Bounds on the magnetization of the Hubbard model on the zigzag ladder at n = 1

Spin-½ electrons move on an infinite one-dimensional lattice. The bonds are of two types:
  α (first neighbours): j–(j+1), with t = 1
  β (second neighbours): j–(j+2), with t = −1
Each site has four bonds.

  H = −Σ_bonds t T_ij + Σ_sites U d_i,

with T_ij = Σ_σ (c†_iσ c_jσ + h.c.), n_i = n_i↑ + n_i↓ and d_i = n_i↑ n_i↓. Here U = 16. There is n = 1 electron per site. Let m be twice the total Sᶻ per site, and e(m) the lowest energy per site at that m. How large can m be in a ground state, with and without a field term −b m?

Bounds are rounded outwards (lower ones down, upper ones up), and trial values Φ up; a tiny safety margin can shift even round values. Percentages come from the printed numbers, and the percentage of saturation is rounded up.

Lower bounds come from Anderson's argument. In a symmetry-averaged state equivalent terms have equal means, so one cell of H − μ Σ n_i − 2bSᶻ has the same mean as any cluster operator h with the same total coefficient for each type of term. That mean is at least the lowest level of h over all particle numbers. The coefficients are optimized on the sites 0 1 2 3, and then on 0 1 2 3 4 5 6, there with T_ij and S_i·S_j allowed on further pairs (S_i the spin at i), in 5 s a point. Upper bounds are from matrix-product states of bond dimension up to 56. The gap between the two is given relative to the energy 0.2379 that the lowest trial state gains over uncorrelated sites, filled at random so as to minimize just the on-site terms. These have energy 0.

At m = 1/5, with sites numbered from 1 as listed, the coefficients on four sites, at μ = 5.86 and b = 0.42, round to
  h = −0.53(T_12 + T_34)/2 − 0.47 T_23 + (T_13 + T_24)/2 + 2.66(d_1 + d_4)/2 + 13.34(d_2 + d_3)/2 − 0.12(n_1 + n_4)/2 − 5.74(n_2 + n_3)/2 − 0.41(Sᶻ_1 + Sᶻ_4)/2 − 0.43(Sᶻ_2 + Sᶻ_3)/2.
With 0, 1, 2, … electrons the lowest levels are about 0.00, −3.46, −6.20, −6.390, −6.395, −5.24, −3.79, −0.28, 4.28. The proved minimum gives e ≥ −6.3949 + 5.86 + 0.42 × 0.2 = −0.4509. A separate certificate, not shown, has less rounded coefficients, and its own minimum over all particle numbers gives −0.4506.

At m = 2/3, the coefficients on four sites, at μ = 5.86 and b = 0.64, round to
  h = −0.5(T_12 + T_34)/2 − 0.5 T_23 + (T_13 + T_24)/2 + 2.83(d_1 + d_4)/2 + 13.17(d_2 + d_3)/2 − 0.17(n_1 + n_4)/2 − 5.69(n_2 + n_3)/2 − 0.55(Sᶻ_1 + Sᶻ_4)/2 − 0.73(Sᶻ_2 + Sᶻ_3)/2.
The levels are about 0.00, −3.55, −6.30, −6.500, −6.500, −5.26, −3.78, −0.32, 4.28. The proved minimum gives e ≥ −6.5001 + 5.86 + 0.64 × 2/3 ≥ −0.2135. A separate certificate with less rounded coefficients gives −0.2134.

The table's other lower bounds, including all those on 7 sites, come from separate certificates that are not shown. Unless stated otherwise, what follows uses the better lower bound in each row. Full polarization is m = 1. Each certificate holds at every m, as a line of slope b below e(m).
m | lower bound, 4 sites | lower bound, 7 sites | upper bound | gap | the better bound's line
0 | −0.5316 | −0.2617 | −0.2379 | 10% | −0.2617
1/5 | −0.4506 | −0.2494 | −0.2254 | 10% | −0.2772 + 0.139m
1/3 | −0.3940 | −0.2280 | −0.2071 | 8.8% | −0.293 + 0.195m
1/2 | −0.3199 | −0.1868 | −0.1704 | 6.9% | −0.3348 + 0.296m
3/5 | −0.2561 | −0.1563 | −0.1434 | 5.4% | −0.3453 + 0.315m
2/3 | −0.2134 | −0.1348 | −0.1231 | 4.9% | −0.3568 + 0.333m
The fully polarized state is a single product state, with e(1) = 0 exactly.

Without a field, no line may lie above a trial energy at the ground state's m. Here the state with m = 0 reaches −0.2379, so m ≤ (−0.2379 + 0.2930)/0.195 ≤ 0.29. That is 29% of saturation at most. By convexity and spin reversal e(0) is the minimum, so full polarization costs at least 0.0000 + 0.2379 = 0.2379 and at most 0.0000 + 0.2617 = 0.2617 per site. To beat the state with m = 2/3, saturation needs b ≥ (0.0000 + 0.1231)/(1/3) ≥ 0.369.

In a field, m minimizes e − bm. A line a + sm and a trial value Φ of e − bm then require a + (s − b)m ≤ Φ.
  At b = 0.06 the state with m = 0 reaches −0.2379, so m ≤ (−0.2379 + 0.2930)/(0.195 − 0.06) ≤ 0.41.
  At b = 0.14 the state with m = 1/3 reaches −0.2537, so m ≤ (−0.2537 + 0.3348)/(0.296 − 0.14) ≤ 0.52.
  At b = 0.2 the state with m = 1/3 reaches −0.2737, so m ≥ (−0.2737 + 0.2617)/(0 − 0.2) ≥ 0.06 and m ≤ (−0.2737 + 0.3453)/(0.315 − 0.2) ≤ 0.63.
  At b = 0.26 the state with m = 1/2 reaches −0.3004, so m ≥ (−0.3004 + 0.2772)/(0.139 − 0.26) ≥ 0.19 and m ≤ (−0.3004 + 0.3568)/(0.333 − 0.26) ≤ 0.78.

Convexity also brackets the field that holds a given m between chords (lower limits under 0.01 are left out):
  m = 1/5: b ≤ (−0.1704 + 0.2494)/0.3 ≤ 0.27
  m = 1/3: b ≥ (−0.2280 + 0.2379)/(1/3) ≥ 0.02 and b ≤ (−0.1231 + 0.2280)/(1/3) ≤ 0.32
  m = 1/2: b ≥ (−0.1868 + 0.2254)/0.3 ≥ 0.12 and b ≤ (0.0000 + 0.1868)/0.5 ≤ 0.38
  m = 3/5: b ≥ (−0.1563 + 0.2071)/(4/15) ≥ 0.19 and b ≤ (0.0000 + 0.1563)/0.4 ≤ 0.40
  m = 2/3: b ≥ (−0.1348 + 0.2071)/(1/3) ≥ 0.21 and b ≤ (0.0000 + 0.1348)/(1/3) ≤ 0.41